Which orbitals give the best lower bound from a few operators: 8 electrons in 6 orbitals of the anion [C-]#CO with its C2–O bond stretched to 2.10 Å

The anion C₂HO⁻ (SMILES [C-]#CO, with its heavy atoms numbered from the left), with its C2–O bond stretched from 1.46 to 2.10 Å. Bond lengths in Å: C1–C2 1.22. We keep 8 electrons in 6 atom-centred combinations of RHF/def2-SVP orbitals, and freeze the other 14. They are 1 = sp(C2→O), 2 = p(O→C2), 3 = sp(O), 4 = pz(O), 5 = pz(C1), 6 = pz(C2).

Let a_p and b_p remove an up and a down electron from orbital p, and E_pq = a_p†a_q + b_p†b_q. Then H = Σ h_pq E_pq + ½ Σ (pq|rs) (E_pq E_rs − δ_qr E_ps) is defined by these rounded integrals, with h_pq = h_qp and (pq|rs) = (qp|rs) = (rs|pq). Any others are set to zero. That can drop small repulsion integrals. With that and the rounding, this H is only a model of the active space. Energies are in millihartree.
h11 = −2592, h22 = −3961, h33 = −4298, h44 = −3865, h55 = −1437, h66 = −2142, h12 = −78, h13 = −61, h23 = −225, h46 = −4, h56 = −151
(11|11) = 710, (11|22) = 355, (11|33) = 292, (11|44) = 301, (11|55) = 308, (11|66) = 568, (22|22) = 801, (22|33) = 704, (22|44) = 697, (22|55) = 174, (22|66) = 271, (33|33) = 877, (33|44) = 721, (33|55) = 151, (33|66) = 231, (44|44) = 769, (44|55) = 155, (44|66) = 238, (55|55) = 623, (55|66) = 354, (66|66) = 619
(12|12) = 9, (13|13) = 2, (15|15) = 3, (16|16) = 49, (23|23) = 96, (24|24) = 45, (25|25) = 2, (34|34) = 111, (56|56) = 7
(11|12) = −7, (11|13) = −15, (11|23) = 41, (11|56) = −20, (22|12) = −15, (22|13) = 3, (22|23) = 55, (22|45) = 2, (22|46) = −4, (22|56) = −6, (33|12) = −23, (33|13) = 8, (33|23) = −11, (33|45) = 2, (33|46) = −7, (33|56) = −4, (44|12) = −17, (44|13) = 6, (44|23) = 15, (44|45) = 2, (44|46) = −7, (44|56) = −4, (55|12) = −7, (55|13) = −7, (55|23) = 11, (55|45) = 2, (55|46) = −3, (55|56) = −10, (66|12) = −12, (66|13) = −13, (66|23) = 26, (66|46) = −5, (66|56) = −10
(12|23) = 6, (12|46) = 2, (13|23) = −8, (14|16) = 3, (14|34) = 3, (15|16) = −7, (16|24) = 6, (16|34) = 6, (16|36) = −2, (23|46) = 2, (24|34) = 23, (26|34) = 2, (34|36) = −2

E₀ is the lowest energy of this finite-basis H for 8 electrons with total spin 0. ⟨H⟩ is linear in the moments γ_pq = ⟨E_pq⟩ and Γ(pq|rs) = ⟨E_pq E_rs⟩ − δ_qr γ_ps, the spin-free one- and two-electron reduced density matrices (RDMs). As H is real, we can take the state to be real, with γ_pq = γ_qp and Γ(pq|rs) = Γ(rs|pq) = Γ(qp|sr). Minimizing ⟨H⟩ over all values of the moments that meet a chosen set of necessary conditions is a semidefinite program, and gives a lower bound (the variational 2-RDM method, or bootstrap).

Our operators are the excitations E_pq, the triplet excitations M_pq = √6 b_p†a_q, the singlet pairs S_pq = b_q a_p + b_p a_q, the triplet pairs T_pq = √6 a_q a_p, the hole pairs S† and T†, and c_p = √2 a_p and c†. The square roots only clear fractions. Averaging a state over all directions of its spin leaves γ and Γ unchanged, so we always do so, for trial states too. Then γ and Γ determine the averages of our operators' products. Normal ordering gives
⟨E_pq†E_rs⟩ = δ_pr γ_qs + Γ(qp|rs)
⟨M_pq†M_rs⟩ = 3δ_pr γ_qs − Γ(qp|rs) − 2Γ(qs|rp)
⟨S_pq†S_rs⟩ = Γ(pr|qs) + Γ(ps|qr)
For holes, add 2δ_pq w_rs + 2δ_rs w_pq − δ_ps w_rq − δ_rq w_ps to each Γ(pq|rs), where w = δ − γ.

The N-representability conditions that we impose are:
- Sum rules, two for the number of electrons and one for the total spin: Σ γ_pp = 8, Σ_r Γ(pq|rr) = 7γ_pq and Σ_r Γ(pr|rq) = −2γ_pq.
- Box bounds: 0 ≤ γ_pp ≤ 2, 0 ≤ Γ(pp|qq) ≤ 4, and any other γ is within ±1 and Γ within ±2.
- ⟨A†A⟩ ≥ 0 for each single operator A above.
- The square O†O has ⟨O†O⟩ ≥ 0 for every real combination O of the operators in a chosen basis, so that their moment matrix ⟨A†B⟩ is positive semidefinite. It has a block for each type of operator, and the constant 1 counts as type E. Complete blocks give the P (S, T), Q (S†, T†) and G (E, M) conditions.

This H is small enough to diagonalize, so we do that first. To make a trial state, we take the main kets of the exact lowest state, and optimize and round their amplitudes. This trial state, which we don't normalize, gives an upper bound. In its kets, pq creates the singlet pair a_p†b_q† + a_q†b_p†, and pp creates a_p†b_p†.
ψ = 100|12 33 44 56⟩ + 87|22 33 44 56⟩ + 83|22 33 44 66⟩ + 78|12 33 44 66⟩ + 61|12 33 44 55⟩ + 48|22 33 44 55⟩ + 37|11 33 44 56⟩ + 28|11 33 44 66⟩ + 27|11 33 44 55⟩ − 10|22 33 45 66⟩ + 8|16 25 33 44⟩ + 6|22 33 46 55⟩ − 5|12 33 45 66⟩ − 5|13 22 44 55⟩ − 5|13 22 44 56⟩ − 4|11 22 33 44⟩ + 4|12 33 46 55⟩ − 3|11 22 44 55⟩ − 3|11 22 44 56⟩ − 3|11 23 44 56⟩ − 3|11 23 44 66⟩ − 2|11 22 44 66⟩ − 2|13 22 44 66⟩ − |11 33 45 66⟩
Its energy is U ≈ −15275.681, and its correlation energy, counted from the determinant of its most occupied natural orbitals, is 69. The orbitals hold 0.76, 1.24, 2.00, 1.99, 0.89 and 1.11 electrons, each rounded separately. By the gap we mean U minus the lower bound, and by a gain or loss a rise or fall of the lower bound. We also solve with complete blocks beforehand, and use that bound and E₀ to judge our progress and decide when to stop.

We start with these operators in the basis:
Complete blocks: S, T†
The bound is then −15994.

A complete block is the same condition in any orbitals, but a few operators are not, and nor are the box bounds. We add up to 22 operators in these orbitals, and then start again in localized orbitals that span the same space. To set that budget, we made a first run in each set of orbitals, not shown here. Each could go past 10 operators while its gap was still large, but had to stop once it had 22 or more. They added 22 and 25 respectively, and both were cut off with their gaps still large. We took the smallest number, but at least 10. At each step we look for single operators or small groups that would rule out the current minimizer, and shortlist them, mainly by cheap estimates that use ψ. We try each candidate by solving again, and keep the one that raises the bound most per operator. Those that we show or work through are picked afterwards: the winner, and a sample that favours large gains and violations. Choices are made before rounding, and ties or very near ties are broken arbitrarily. Gains, losses and computed bounds follow from the rounded gaps, so a very small gain or loss shows as zero. Moments, matrix entries, weights and other diagnostics are each rounded from unrounded values, so they can disagree in the last digits, or show as zero when small. Numbers are computed in floating point unless they are called proved. Proved bounds are rounded outwards, and the windows between them come from the printed numbers, as do percentages. By the minimizer we mean the optimal moments, taken near their analytic centre if they aren't unique.

The dual solution is a certificate: it writes ⟨H⟩ as the bound plus nonnegative terms, such as weighted squares. A term's slack is its value in ψ, so the slacks add up to the gap and show where the bound, or ψ, falls short. In a tight certificate, an operator's square can therefore have a large weight only if the operator nearly annihilates ψ. A certificate's split into squares isn't unique, so squares that we quote in different places can come from different splits. If a square averages to −v at the minimizer, forcing it up to zero should raise the bound by about kv²/2, where k is its stiffness. A new operator often gains more than that, since it allows other squares too. One extra solve gives the stiffness of every square: 1/k = gᵀ(∇²Φ)⁻¹g, where g is the gradient of that average with respect to the independent moments, and Φ = −μ Σ log det is the interior-point solver's barrier, summed over the blocks and scalar inequalities, at the central path's point with μ = gap/200.

Step 1. The gap is 718. We try 12 candidates, and show 10.
Slack in each block or other part of the certificate, leaving out any that rounds to zero: single operators 96, S 580, T† 42.
Terms with most slack, taking at most one from each block: the square of S33 + 0.89 S44 + 0.72 S22 + 0.21 S13 + … with weight 34 has 272.
(a) The minimizer has Γ(34|34) = −1.79 (0.00 in ψ; coefficient 111 in ⟨H⟩, counting every term with this moment), γ33 = 2.00, γ44 = 1.80, Γ(33|33) = 2.00 and Γ(44|44) = 1.61. For O = S33† + S44†,
⟨O†O⟩ = [4 − 4γ33 + 2Γ(33|33)] + [4 − 4γ44 + 2Γ(44|44)] + 4Γ(34|34) = 0.00 + 0.02 − 7.16 = −7.14, against less than 0.01 in ψ.
Adding S33† and S44† would give the enlarged matrix the lowest eigenvalue −3.6, whose eigenvector's square has stiffness 120, which suggests a gain of 778, except that a gain can't exceed the gap. They gain 157.
(b) The minimizer has Γ(33|44) = 3.60 and Γ(34|43) = −1.80. For O = M34 − 0.9 M43,
⟨O†O⟩ = [3γ44 − 2Γ(33|44) − Γ(34|43)] + 0.81[3γ33 − 2Γ(33|44) − Γ(34|43)] + 5.4Γ(34|34) = 0.00 + 0.49 − 9.67 = −9.18, against 0.02 in ψ.
Adding M34 and M43 would give eigenvalue −5.1 and stiffness 32, so we expect 416. They gain 152.
Gains from other candidates: E14, E34 and E43 → 190; E24, E34 and E43 → 184; E34 and E42 → 64; E34 and E43 → 152; M15 and M25 → 33; M32 and M33 → 71; S23† and S33† → 72; S23† and S44† → 67.
We keep S33† and S44†. Since S33† puts an electron into the nearly full sp(O), it nearly annihilates ψ, and its square averages to only 0.0014 there. The new certificate has S33† in the square of S33† + 0.24 S44†, with weight 110, and its cross terms with S33† supply 104 of the coefficient 111 of Γ(34|34) in ⟨H⟩.

Step 2. The gap is 561. We try 16 candidates, and show 7.
(a) The minimizer has Γ(23|23) = −1.33 (−0.01 in ψ; coefficient 96 in ⟨H⟩). For A = S22† and B = S33†,
⟨A†A⟩ = 4 − 4γ22 + 2Γ(22|22) = 0
⟨A†B⟩ = 2Γ(23|23) = −2.67, ⟨B†B⟩ = 4 − 4γ33 + 2Γ(33|33) = 0
So O = A + B has ⟨O†O⟩ = −5.3, against 0.17 in ψ.
Adding S22† would give eigenvalue −2.7 and stiffness 99, so we expect 361. It gains 101.
(b) The minimizer has Γ(23|33) = 1.02 (0.03 in ψ; coefficient −22 in ⟨H⟩), γ22 = 1.45, γ23 = −0.02, γ33 = 2.00, Γ(22|33) = 2.89, Γ(23|32) = −1.44 and Γ(33|33) = 2.00. For O = S23† − S33†,
⟨O†O⟩ = [2 − γ22 − γ33 + Γ(22|33) + Γ(23|32)] + [4 − 4γ33 + 2Γ(33|33)] − 2[2Γ(23|33) − 2γ23] = 0.00 + 0.00 − 4.16 = −4.16, against less than 0.01 in ψ.
Adding S23† would give eigenvalue −2.3 and stiffness 94, so we expect 249. It gains 79.
(c) The minimizer has Γ(23|23) = −1.33 (−0.01 in ψ; coefficient 96 in ⟨H⟩). For O = M32 − 0.8 M23,
⟨O†O⟩ = [3γ22 − 2Γ(22|33) − Γ(23|32)] + 0.64[3γ33 − 2Γ(22|33) − Γ(23|32)] + 4.8Γ(23|23) = 0.01 + 1.06 − 6.38 = −5.31, against 1.4 in ψ.
Adding M23 and M32 would give eigenvalue −3.3 and stiffness 29, so we expect 158. They gain 88.
Gains from other candidates: E23 and E32 → 88; M23 and M33 → 46; S12† → 10; S56† → 1.
We keep S22†, which puts a singlet pair into p(O→C2).

Step 3. The gap is 460. We try 15 candidates, and show 9.
Slack by part: single operators 138, S 266, S† 16, T† 40.
Terms with most slack: the square of S23 + 0.75 S22 + 0.54 S12 + 0.4 S44 + … with weight 26 has 122; the square of M15 with weight 50 has 78.
(a) The minimizer has Γ(34|35) = 0.79 (0.00 in ψ; coefficient 0 in ⟨H⟩), γ33 = 1.99, γ44 = 1.85, γ55 = 1.01, Γ(33|33) = 1.98, Γ(44|55) = 1.77 and Γ(45|54) = −0.91. For O = S33† − S45†,
⟨O†O⟩ = [4 − 4γ33 + 2Γ(33|33)] + [2 − γ44 − γ55 + Γ(44|55) + Γ(45|54)] − 4Γ(34|35) = 0.00 + 0.00 − 3.16 = −3.16, against 0.01 in ψ.
Adding S45† would give eigenvalue −1.7 and stiffness 3.8, so we expect 5. It gains 5. The new minimizer satisfies this square mainly by moving Γ(34|35) from 0.79 to 0.
(b) The minimizer has Γ(24|34) = −0.72 (0.00 in ψ; coefficient 46 in ⟨H⟩). For A = S23† and B = S44†,
⟨A†A⟩ = 2 − γ22 − γ33 + Γ(22|33) + Γ(23|32) = 0
⟨A†B⟩ = 2Γ(24|34) = −1.43, ⟨B†B⟩ = 4 − 4γ44 + 2Γ(44|44) = 0
So O = A + B has ⟨O†O⟩ = −2.9, against less than 0.01 in ψ.
Adding S23† would give eigenvalue −1.6 and stiffness 93, so we expect 119. It gains 66.
Gains from other candidates: E11, E55 and E65 → 96; M15, M25 and M36 → 87; M15 and M26 → 62; S11† → 1; S13† → 39; S46† → 5; S66† → 0.
We keep S23†, which puts a singlet pair into p(O→C2) and sp(O). Since S23† puts an electron into the nearly full sp(O), it nearly annihilates ψ, and its square averages to only 0.0013 there. The new certificate has S23† in the square of S23† + 0.16 S22† + 0.07 S44† − 0.018 S33†, with weight 204, and its cross terms with S23† supply −118 of the coefficient −450 of γ23 in ⟨H⟩.

Step 4. The gap is 394. We try 15 candidates, and show 6.
The off-diagonal moments that lower the minimizer's energy most, relative to ψ, are Γ(11|56) = 1.45 (0.72 in ψ; coefficient −40 in ⟨H⟩), Γ(24|43) = −0.66 (−0.03 in ψ; coefficient 46 in ⟨H⟩) and Γ(23|44) = −0.62 (0.05 in ψ; coefficient 30 in ⟨H⟩).
add | lowest eigenvector of the enlarged matrix | eigenvalue −v | eigenvector's square in ψ | k | kv²/2 | gain
E11, E55 | 0.7 E55 − 0.7 E11 | −0.46 | 0.31 | 570 | 60 | 54
M15, M26 | 0.7 M15 + 0.7 M26 | −2.5 | 0.25 | 50 | 156 | 76
M52, M62 | 0.7 M62 + 0.7 M52 | −2.8 | 0.11 | 31 | 122 | 88
S11† | 0.7 S11† − 0.6 S23† + 0.4 S44† − 0.07 S22† + … | −0.67 | 0.50 | 15 | 3 | 5
S12† | 0.7 S12† + 0.7 S22† − 0.2 S33† + 0.09 S23† + … | −1.9 | 0.24 | 29 | 52 | 85
S55† | 0.7 S55† + 0.6 S33† + 0.3 S23† + 0.1 S44† + … | −0.14 | 0.46 | 11 | <1 | 1
We keep S12†, which puts a singlet pair into sp(C2→O) and p(O→C2). To see why S22† and S12† go together, note that S22†|11 33 44 56⟩ = −S12†|12 33 44 56⟩. These kets have amplitudes 37 and 100 in ψ, so they cancel in S22† + 0.37 S12†. Its square averages to 0.0014 in ψ, against 0.20 for S22† alone. The new certificate has S12† in the square of S22† + 0.35 S23† + 0.22 S12† − 0.21 S33† + …, with weight 143, and its cross terms with S12† supply −125 of the coefficient −156 of γ12 in ⟨H⟩.

Step 5. The gap is 309. We try 12 candidates, and show 8.
Terms with most slack: the square of S34 + 0.99 S24 + 0.81 S14 + 0.21 S16 + … with weight 10 has 55; the square of M15 with weight 26 has 40; the square of S11† with weight 32 has 37.
(a) The minimizer has Γ(34|36) = 0.89 (0.00 in ψ; coefficient −4 in ⟨H⟩), γ33 = 2.00, γ44 = 1.47, γ66 = 1.01, Γ(33|33) = 2.00, Γ(44|66) = 1.85 and Γ(46|64) = −0.65. For O = S33† − 0.8 S46†,
⟨O†O⟩ = [4 − 4γ33 + 2Γ(33|33)] + 0.64[2 − γ44 − γ66 + Γ(44|66) + Γ(46|64)] − 3.2Γ(34|36) = 0.00 + 0.46 − 2.85 = −2.39, against less than 0.01 in ψ.
Adding S46† would give eigenvalue −1.6 and stiffness 8.3, so we expect 11. It gains 11.
(b) The minimizer has Γ(11|12) = −0.37 (0.25 in ψ; coefficient −14 in ⟨H⟩), γ11 = 1.17 (0.76 in ψ), γ12 = 0.72, γ22 = 1.33, Γ(11|11) = 0.35, Γ(11|22) = 1.37 and Γ(12|21) = −0.14. For O = S11† + 0.8 S12†,
⟨O†O⟩ = [4 − 4γ11 + 2Γ(11|11)] + 0.64[2 − γ11 − γ22 + Γ(11|22) + Γ(12|21)] + 1.6[2Γ(11|12) − 2γ12] = 0.02 + 0.47 − 3.49 = −3.00, against 0.03 in ψ.
Adding S11† would give eigenvalue −2.3 and stiffness 28, so we expect 74. It gains 65.
(c) The minimizer has Γ(13|33) = −0.68 (−0.01 in ψ; coefficient 16 in ⟨H⟩), γ13 = 0.01, Γ(11|33) = 2.34 and Γ(13|31) = −1.17. For O = S13† + S33†,
⟨O†O⟩ = [2 − γ11 − γ33 + Γ(11|33) + Γ(13|31)] + [4 − 4γ33 + 2Γ(33|33)] + 2[2Γ(13|33) − 2γ13] = 0.00 + 0.00 − 2.76 = −2.76, against less than 0.01 in ψ.
Adding S13† would give eigenvalue −1.7 and stiffness 36, so we expect 52. It gains 42.
Gains from other candidates: E11, E55 and E65 → 61; M15, M26 and M34 → 42; M31 and M46 → 21; S45† → 10; S55† → 2.
We keep S11†, which puts a singlet pair into sp(C2→O). The operator S11† + 1.3 S12† puts an electron into the bonding combination of sp(C2→O) and p(O→C2), φ1 + 1.3φ2 (where φ_p is orbital p), which already holds 1.90 electrons. So its square averages to only 0.20 in ψ, against 1.1 for S11† alone. The new certificate has S11† in the square of S11† + 0.59 S12† − 0.23 S22† − 0.08 S23† + …, with weight 41, and its cross terms with S11† supply −97 of the coefficient −156 of γ12 in ⟨H⟩.

In tables, O combines the new operators, and perhaps some already in the basis, so that its square has a negative average at the minimizer.

Steps 6 to 16, showing only what we keep:
step | gap | add | O | ⟨O†O⟩ | in ψ | gain
6 | 244.3 | S55†, S56† | S55† + 0.8 S56† | −2.3 | 0.01 | 60.5
7 | 183.8 | S46† | S11† + S46† + 0.7 S12† | −2.3 | 0.08 | 15.2
8 | 168.6 | S13† | S13† + S33† | −1.2 | <0.01 | 13.6
9 | 155.0 | M31, M32, M44 | M44 − 0.9 M32 − 0.7 M31 | −5.4 | 0.02 | 41.5
10 | 113.5 | S66† | S66† + 0.5 S56† | −0.51 | 0.022 | 6.4
11 | 107.1 | M46 | M32 − M46 | −2.2 | 0.02 | 5.5
12 | 101.6 | M21 | M21 − M46 | −2.7 | 0.32 | 9.9
13 | 91.7 | M11 | M21 + 0.4 M11 | −0.43 | 0.012 | 14.4
14 | 77.3 | M22 | M46 − 0.7 M22 − 0.5 M11 | −1.0 | 0.10 | 5.5
15 | 71.8 | E21, E22, E66 | E22 − 0.8 E66 − 0.4 E21 | −0.68 | 0.24 | 19.7
16 | 52.1 | E11 | E22 − 0.6 E66 − 0.5 E21 − 0.4 E11 | −0.16 | 0.26 | 7.7

With 22 operators added, the bound is −15320.1 and the gap is 44.4.

The sum-of-squares certificate for the conditions that we chose, rounded to rational numbers and verified in exact arithmetic, proves E₀ ≥ −15320.1. These are some of its main squares:
weight | operator | slack
75 | S55 − 0.78 S56 + 0.32 S66 + 0.03 S11 + … | 1.4
69 | E22 − 0.58 E21 − 0.5 E66 − 0.36 E11 | 11.2
34 | M32 − 0.71 M11 − 0.69 M21 − 0.27 M22 + … | 1.6
The operator S55 − 0.9 S56 takes an electron from the antibonding combination of pz(C1) and pz(C2), φ5 − 0.9φ6, which holds only 0.06 electrons. So its square averages to only 0.11 in ψ, against 0.50 for S55 alone.

With the trial state, we have proved −15320.1 ≤ E₀ ≤ −15275.6, a window of 44.5, or 64% of ψ's correlation energy. Our earlier diagonalization gave E₀ ≈ −15276.1, so the lower bound is off by 44.0 and the upper by 0.5.

Now take localized orbitals. In terms of the first set of orbitals χ, they are:
1 = σ(C2–O) ≈ 0.57χ1 + 0.82χ2
2 = sp(O) ≈ χ3
3 = p(O) ≈ χ4
4 = π(C1–C2) ≈ 0.65χ5 + 0.76χ6
5 = π*(C1–C2) ≈ 0.76χ5 − 0.65χ6
6 = σ*(C2–O) ≈ 0.82χ1 − 0.57χ2
The integrals are rounded afresh, so E₀ may change a little:
h11 = −3586, h22 = −4298, h33 = −3861, h44 = −1996, h55 = −1588, h66 = −2968, h12 = −217, h16 = 616, h26 = 82, h34 = −23, h35 = −103, h45 = 322
(11|11) = 580, (11|22) = 547, (11|33) = 550, (11|44) = 286, (11|55) = 282, (11|66) = 526, (22|22) = 877, (22|33) = 719, (22|44) = 194, (22|55) = 190, (22|66) = 448, (33|33) = 766, (33|44) = 200, (33|55) = 196, (33|66) = 446, (44|44) = 478, (44|55) = 477, (44|66) = 378, (55|55) = 518, (55|66) = 376, (66|66) = 590
(12|12) = 57, (13|13) = 31, (14|14) = 8, (15|15) = 11, (16|16) = 180, (23|23) = 110, (26|26) = 41, (35|35) = 3, (36|36) = 16, (45|45) = 130, (46|46) = 15, (56|56) = 21
(11|12) = 45, (11|16) = −84, (11|26) = −33, (11|34) = 4, (11|35) = 14, (11|45) = −73, (22|12) = −5, (22|16) = −201, (22|26) = 12, (22|35) = 31, (22|45) = −40, (33|12) = 16, (33|16) = −191, (33|26) = −5, (33|35) = 32, (33|45) = −42, (44|12) = 10, (44|16) = 98, (44|26) = −18, (44|34) = −3, (44|35) = −10, (44|45) = −21, (55|12) = 9, (55|16) = 97, (55|26) = −18, (55|34) = −4, (55|35) = −11, (55|45) = 20, (66|12) = 28, (66|16) = 34, (66|26) = −31, (66|34) = 3, (66|35) = 6, (66|45) = −107
(12|16) = −8, (12|26) = −47, (12|45) = −4, (13|14) = 4, (13|15) = −3, (13|23) = 21, (13|36) = −20, (13|46) = 3, (13|56) = −5, (14|15) = −8, (14|23) = 4, (14|46) = 10, (14|56) = −12, (15|23) = −3, (15|46) = −11, (15|56) = 13, (16|26) = −3, (16|34) = 2, (16|35) = −15, (16|45) = −38, (23|25) = 7, (23|36) = −11, (23|46) = 2, (23|56) = −3, (26|45) = 7, (34|45) = −5, (35|45) = −3, (46|56) = −16

As before, we first diagonalize H, solve with complete blocks, and make a trial state:
ψ = 100|11 22 33 44⟩ − 22|22 33 44 66⟩ − 16|11 22 33 55⟩ + 5|16 22 33 44⟩ + 4|22 33 55 66⟩ − 3|12 33 44 66⟩ − 3|14 22 33 56⟩ + 2|11 22 33 45⟩ − 2|11 26 33 44⟩ − 2|11 33 44 66⟩ − |11 26 33 45⟩ + |16 22 33 45⟩ − |16 22 33 55⟩ + |16 22 35 44⟩ − |22 33 45 66⟩
Its energy is U ≈ −15274.914, and its correlation energy, counted from its first ket, is 66. The orbitals hold 1.90, 2.00, 2.00, 1.94, 0.06 and 0.11 electrons, each rounded separately.

With the same starting basis, the bound is −16419.

Step 1. The gap is 1144. We try 13 candidates, and show 9.
Terms with most slack: the square of S33 + 0.71 S22 − 0.36 S16 + 0.29 S11 + … with weight 48 has 298.
(a) The minimizer has Γ(16|22) = 1.05 (0.15 in ψ; coefficient −402 in ⟨H⟩) and γ66 = 1.70 (0.11 in ψ). For A = S12† and B = S26†,
⟨A†A⟩ = 2 − γ11 − γ22 + Γ(11|22) + Γ(12|21) = 0
⟨A†B⟩ = −γ16 + Γ(12|26) + Γ(16|22) = 1.48, ⟨B†B⟩ = 2 − γ22 − γ66 + Γ(22|66) + Γ(26|62) = 0
So O = A − B has ⟨O†O⟩ = −3.0, against less than 0.01 in ψ.
Adding S12† and S26† would give eigenvalue −1.5 and stiffness 510, so we expect 574. They gain 150.
(b) The minimizer has Γ(12|62) = 1.17 (0.00 in ψ; coefficient −94 in ⟨H⟩), γ66 = 1.70 (0.11 in ψ), Γ(16|61) = −1.58 (0.00 in ψ; coefficient 180 in ⟨H⟩), γ11 = 1.87, γ22 = 1.99, Γ(11|66) = 3.15 and Γ(22|22) = 1.99. For O = S16† − S22†,
⟨O†O⟩ = [2 − γ11 − γ66 + Γ(11|66) + Γ(16|61)] + [4 − 4γ22 + 2Γ(22|22)] − 4Γ(12|62) = 0.00 + 0.02 − 4.68 = −4.66, against 0.01 in ψ.
Adding S16† and S22† would give eigenvalue −2.3 and stiffness 77, so we expect 204. They gain 59.
(c) The minimizer has Γ(12|26) = 0.59 (−0.07 in ψ; coefficient −94 in ⟨H⟩) and Γ(16|22) = 1.05 (0.15 in ψ; coefficient −402 in ⟨H⟩). For O = M22 + 0.9 M16,
⟨O†O⟩ = [3γ22 − 3Γ(22|22)] + 0.81[3γ66 − 2Γ(11|66) − Γ(16|61)] − 1.8[2Γ(12|26) + Γ(16|22)] = 0.00 + 0.31 − 4.01 = −3.70, against 0.23 in ψ.
Adding M16 and M22 would give eigenvalue −2.0 and stiffness 120, so we expect 240. They gain 115.
Gains from other candidates: E21 and E26 → 121; M12, M21 and M26 → 158; M12 and M26 → 56; M21 and M26 → 121; M24 and M32 → 8; S14† and S46† → 140.
We keep S12† and S26†. The new certificate has S12† in the square of S12† − 0.98 S26†, with weight 75, and its cross terms with S12† supply −147 of the coefficient −402 of Γ(16|22) in ⟨H⟩.

Step 2. The gap is 994. We try 15 candidates, and show 7.
Slack by part: single operators 30, S 927, T† 37.
Off the diagonal, the energy is lowered most by Γ(16|61) = −1.52 (0.00 in ψ; coefficient 180 in ⟨H⟩), Γ(16|16) = −1.45 (−0.42 in ψ; coefficient 180 in ⟨H⟩) and Γ(16|44) = −0.64 (0.14 in ψ; coefficient 196 in ⟨H⟩).
add | eigenvector | −v | in ψ | k | kv²/2 | gain
E16, E44, E61 | 0.7 E16 + 0.6 E61 + 0.3 E44 | −1.5 | 1.0 | 240 | 270 | 139
M12, M22 | 0.7 M22 + 0.7 M12 | −3.5 | 0.11 | 33 | 202 | 66
M16, M61 | 0.7 M16 − 0.7 M61 | −3.7 | 1.4 | 28 | 192 | 69
S11† | 0.7 S11† + 0.7 S26† + 0.2 S12† | −2.4 | 0.07 | 35 | 101 | 34
S22† | 0.7 S22† − 0.6 S12† + 0.3 S26† | −2.7 | <0.01 | 110 | 401 | 137
S33† | 0.7 S33† + 0.6 S12† − 0.4 S26† | −1.6 | <0.01 | 210 | 269 | 84
S66† | 0.7 S26† − 0.7 S66† − 0.1 S12† | −2.0 | 1.7 | 52 | 104 | 47
We keep S22†, which puts a singlet pair into sp(O).

Step 3. The gap is 857. We try 16 candidates, and show 9.
Terms with most slack: the square of S33 + 0.97 S22 − 0.69 S16 + 0.55 S11 + … with weight 30 has 261.
(a) The minimizer has Γ(26|26) = −1.33 (−0.04 in ψ; coefficient 41 in ⟨H⟩), γ66 = 1.53 (0.11 in ψ), γ22 = 1.85, Γ(22|22) = 1.70 and Γ(66|66) = 1.23. For O = S22† + 0.9 S66†,
⟨O†O⟩ = [4 − 4γ22 + 2Γ(22|22)] + 0.81[4 − 4γ66 + 2Γ(66|66)] + 3.6Γ(26|26) = 0.00 + 0.28 − 4.79 = −4.51, against 2.9 in ψ.
Adding S66† would give eigenvalue −2.8 and stiffness 25, so we expect 98. It gains 54.
(b) The minimizer has Γ(16|61) = −1.34 (0.00 in ψ; coefficient 180 in ⟨H⟩), Γ(16|16) = −1.42 (−0.42 in ψ; coefficient 180 in ⟨H⟩) and γ11 = 1.82. For O = E16 + 0.9 E61,
⟨O†O⟩ = [γ66 + Γ(16|61)] + 0.81[γ11 + Γ(16|61)] + 1.8Γ(16|16) = 0.19 + 0.39 − 2.56 = −1.98, against 0.90 in ψ.
Adding E16 and E61 would give eigenvalue −1.1 and stiffness 240, so we expect 145. They gain 56.
(c) The minimizer has Γ(23|23) = −1.36 (0.00 in ψ; coefficient 110 in ⟨H⟩), Γ(33|33) = 1.17 (2.00 in ψ) and γ33 = 1.58. For O = S22† + S33†,
⟨O†O⟩ = [4 − 4γ22 + 2Γ(22|22)] + [4 − 4γ33 + 2Γ(33|33)] + 4Γ(23|23) = 0.00 + 0.02 − 5.44 = −5.42, against less than 0.01 in ψ.
Adding S33† would give eigenvalue −2.8 and stiffness 110, so we expect 431. It gains 87.
Gains from other candidates: M12, M21 and M26 → 27; M16 and M61 → 56; S11† → 36; S16† → 59; S34† → 12; S35† → 2.
We keep S33†, which puts a singlet pair into p(O). The new certificate has S33† in the square of S33† + 0.44 S22† + 0.18 S12† − 0.11 S26†, with weight 55, and its cross terms with S33† supply 96 of the coefficient 110 of Γ(23|23) in ⟨H⟩.

Steps 4 to 9, showing only what we keep:
step | gap | add | O | ⟨O†O⟩ | in ψ | gain
4 | 770 | S16† | S16† − S22† | −4.8 | 0.01 | 79
5 | 691 | S11† | S11† − S16† | −4.9 | 0.11 | 251
6 | 440 | S66† | S11† + 0.7 S66† | −1.8 | 0.86 | 56
7 | 384 | M16, M33 | M16 + M33 | −1.9 | 0.29 | 60
8 | 324 | M21 | M21 − 0.8 M33 | −2.3 | 0.01 | 30
9 | 293.8 | S35† | S33† + 0.7 S35† | −0.90 | <0.001 | 21.4

Step 10. The gap is 272.4. We try 25 candidates, and show 6.
Slack by part: single operators 9, M 18, S 170, S† 34, T† 41.
Terms with most slack: the square of S36 − 0.82 S13 + 0.24 S56 − 0.18 S14 + … with weight 53 has 70; the square of S11† + 0.58 S66† − 0.28 S26† − 0.26 S16† + … with weight 66 has 33.
Off the diagonal, the energy is lowered most by Γ(16|33) = 0.68 (0.15 in ψ; coefficient −382 in ⟨H⟩), Γ(45|66) = 0.53 (0.01 in ψ; coefficient −214 in ⟨H⟩) and Γ(16|22) = 0.32 (0.15 in ψ; coefficient −402 in ⟨H⟩).
Gains from some candidates: E13 and E41 → 3.7; E23 and E25 → 17.2; M34 → 5.4; M44 → 3.2; S34† → 10.8; S44† → 7.5.
A larger group can help where its members can't. So when progress is slow, we may also add many of a block's operators at once, and repeatedly drop those that the certificate needs least. Of the groups along the way that are small enough for one step (never over 14) and keep over 15% of the gain that the pruning starts with, we take the one that gains most per operator. Blocks that are hardly violated or lack fewer than four operators are left out. A dash means that the operators added gain too little to be worth pruning, or that pruning left no such group.
block | lowest eigenvalue if complete | missing operators | gain from all | group left by pruning | its gain | per operator
E | −2.8 | 37 | 264.8 | 1, E16, E44, E55, E61, E66 | 148.5 | 24.8
M | −4.8 | 33 | 139.9 | M15, M35, M41, M44, M46, M55, M65, M66 | 55.6 | 7.0
S† | −2.3 | 13 | 213.2 | S13†, S36† | 123.4 | 61.7
We keep S13† and S36†.

Steps 11 to 19, showing only what we keep:
step | gap | add | O | ⟨O†O⟩ | in ψ | gain
11 | 149.0 | S34† | S11† + S34† | −3.6 | 0.18 | 13.6
12 | 135.4 | S45† | S45† − 0.6 S34† | −0.33 | 0.007 | 9.3
13 | 126.1 | S44† | S44† + 0.9 S11† | −3.3 | 0.25 | 8.7
14 | 117.4 | S55† | S44† + 0.3 S55† | −0.39 | 0.076 | 16.7
15 | 100.7 | M34 | M21 − M34 | −5.0 | 0.01 | 6.9
16 | 93.8 | M11 | M11 − M34 | −1.4 | 0.04 | 5.1
17 | 88.7 | M45 | M21 + 0.7 M45 | −0.75 | 0.077 | 8.0
18 | 80.7 | M35 | M11 + M35 | −1.1 | 0.03 | 11.3
19 | 69.4 | M22 | M22 − 0.9 M35 | −0.55 | 0.008 | 3.5

With 22 operators added, the bound is −15340.8 and the gap is 65.9.

The sum-of-squares certificate for the conditions that we chose, rounded to rational numbers and verified in exact arithmetic, proves E₀ ≥ −15340.9. These are some of its main squares:
weight | operator | slack
90 | S56 − 0.44 S46 − 0.27 S14 + 0.14 S15 + … | 10
73 | S55 + 0.34 S45 + 0.27 S44 − 0.12 S35 + … | 4
39 | S66 − 0.64 S16 + 0.32 S11 − 0.2 S45 + … | 2
Note that S55|11 22 33 55⟩ = S44|11 22 33 44⟩. These kets have amplitudes −16 and 100 in ψ, so they cancel in S55 + 0.16 S44. Its square averages to 0.0004 in ψ, against 0.10 for S55 alone.

With the trial state, we have proved −15340.9 ≤ E₀ ≤ −15274.9, a window of 66.0, or 1.0 times ψ's correlation energy. Our earlier diagonalization gave E₀ ≈ −15275.8, so the lower bound is off by 65.1 and the upper by 0.9.

Each set of orbitals has its own trial state, and complete blocks would leave them gaps of 2.808 and 3.32. So to compare them, we give how far each gap is above that:
operators added, at most | atom-centred orbitals | localized orbitals
0 | 715 | 1141
4 | 391 | 767
9 | 165.8 | 321
13 | 110.7 | 145.7
18 | 69.0 | 90.5
22 | 41.6 | 62.6